Bounds on the charge gap of a seven-site cluster with 10 bonds in the extended Hubbard model

The seven sites have one orbital each, and the 10 bonds are 1–2–3–4–5–6, 1–6, 2–7, 3–6, 4–7 and 5–7. The Hamiltonian is H = −t Σ hᵢⱼ + U Σ nᵢ↑nᵢ↓ + V Σ (nᵢ − 1)(nⱼ − 1), where hᵢⱼ = Σσ (c†ᵢσ cⱼσ + h.c.) hops along a bond. Here t = −1, U = 3 and V = 1.5 on the bonds, so energies are in units of |t|.

E(N) is the lowest energy of this finite lattice model with N electrons and any spin. We bound Δ = E(8) + E(6) − 2E(7).

Bounds are rounded outwards (lower ones down, upper ones up). Differences and percentages come from the printed numbers.

The one-electron levels are −2.5003, −1.6180, −0.8775, 0.2582, 0.6180, 1.2155 and 2.9042, so seven free electrons leave an open shell, with one in the orbital at 0.2582. Site by site, the frontier orbital is (0.41, 0.05, −0.72, −0.29, 0.32, 0.05, 0.32) at 0.2582. The interaction alone is least for occupations such as 0202020, 2020201 and 2020202, with 6, 7 and 8 electrons.

energy | N = 6 | N = 7 | N = 8 | second difference
free electrons | −9.9916 | −9.7334 | −9.4752 | 0.0000
least interaction energy | −3 | −1.5 | 0 | 0
best determinant found (upper bounds) | −8.176 | −6.993 | −5.356 | 0.454
Lanczos vector (upper bounds) | −8.652 | −7.422 | −5.566 | 0.626

The Lanczos vectors have spins 0, 1/2 and 0. To prove Δ > 0, lower bounds on E(6) and E(8) must add up to more than 2×(−7.422) = −14.844. For each N we minimize ⟨H⟩ over moments for which ⟨A†B⟩ is a positive semidefinite matrix and ⟨A†(Σnᵢ − N)⟩ = 0, averaging over the symmetry (2↔6, 5↔7), and verify the dual solution in interval arithmetic. For N = 7 every multiplet has a member with total Sᶻ = ½, so that is fixed too. Rung 0 draws A and B from 1, cᵢσ, nᵢ, nᵢ↑nᵢ↓, cᵢ↑cᵢ↓ and the spins Sᵢ, and each later rung adds a family, all together with adjoints, spin-rotated images and i ↔ j.

rung | added | most moments | seconds | E(6) ≥ | E(7) ≥ | E(8) ≥ | Δ ≥ | Δ ≤
0 | – | 178 | 0.1 | −12.744 | −11.275 | −9.238 | −7.138 | 8.332
1 | nᵢ↓cᵢ↑ on the 7 sites | 252 | 0.1 | −11.707 | −10.523 | −8.456 | −5.319 | 6.828
2 | c†c and cc on all 21 pairs (the D, Q and G conditions) | 1124 | 2.7 | −8.840 | −7.633 | −5.710 | 0.294 | 1.048
3 | Sᶻᵢcⱼ↑ + S⁻ᵢcⱼ↓ on the 10 bonds | 1389 | 3.8 | −8.840 | −7.633 | −5.710 | 0.294 | 1.048
4 | nᵢcⱼ↑ on the 10 bonds | 1897 | 5.9 | −8.805 | −7.605 | −5.678 | 0.361 | 0.992
5 | c†ⱼ↓cᵢ↑cᵢ↓ on the 10 bonds | 2588 | 11 | −8.797 | −7.595 | −5.668 | 0.379 | 0.972

Rung 2 is the first to prove Δ > 0. By the last, seven electrons are favoured over both 6 and 8 for every chemical potential between −7.422 + 8.797 = 1.375 and −5.668 + 7.422 = 1.754. The last brackets on the three energies are 0.145, 0.173 and 0.102 wide, which makes that on Δ 0.593 wide, or 95% of the trial states' |Δ|.

Rung 5 gives these bounds when it is told less about the sector.

rung 5 with | E(6) ≥ | E(7) ≥ | E(8) ≥ | Δ ≥ | Δ ≤
no condition on Sᶻ | −8.797 | −7.682 | −5.668 | 0.379 | 1.146
only ⟨Σnᵢ⟩ = N | −8.801 | −7.707 | −5.673 | 0.370 | 1.196

These are some of the last rung's uncertified moments, with the symmetry-averaged trial states' in brackets.

moment | N = 6 | N = 7 | N = 8
⟨n₁⟩ | 0.671 (0.642) | 1.200 (1.338) | 1.594 (1.650)
⟨n₂⟩ | 1.091 (1.130) | 0.780 (0.628) | 0.523 (0.442)
⟨n₃⟩ | 0.512 (0.465) | 1.149 (1.315) | 1.701 (1.775)
⟨n₄⟩ | 1.260 (1.317) | 0.960 (0.841) | 0.787 (0.731)
⟨n₅⟩ | 0.688 (0.658) | 1.065 (1.125) | 1.436 (1.480)
Σ⟨nᵢ↑nᵢ↓⟩ | 1.311 (1.373) | 1.669 (1.714) | 2.604 (2.711)

Around other electron numbers, rung 5 gives:

N | E(N) ≥ | E(N) ≤ | Δ ≥ | trial Δ | Δ ≤
3 | −2.599 | −2.589 | – | – | –
4 | −5.947 | −5.884 | 1.182 | 1.289 | 1.415
5 | −7.987 | −7.890 | 1.036 | 1.244 | 1.438
6 | −8.797 | −8.652 | 1.722 | 1.992 | 2.282
7 | −7.595 | −7.422 | 0.379 | 0.626 | 0.972
8 | −5.668 | −5.566 | 1.705 | 1.967 | 2.171
9 | −1.832 | −1.743 | 0.809 | 0.964 | 1.142
10 | 2.991 | 3.044 | 1.286 | 1.382 | 1.488
11 | 9.206 | 9.213 | – | – | –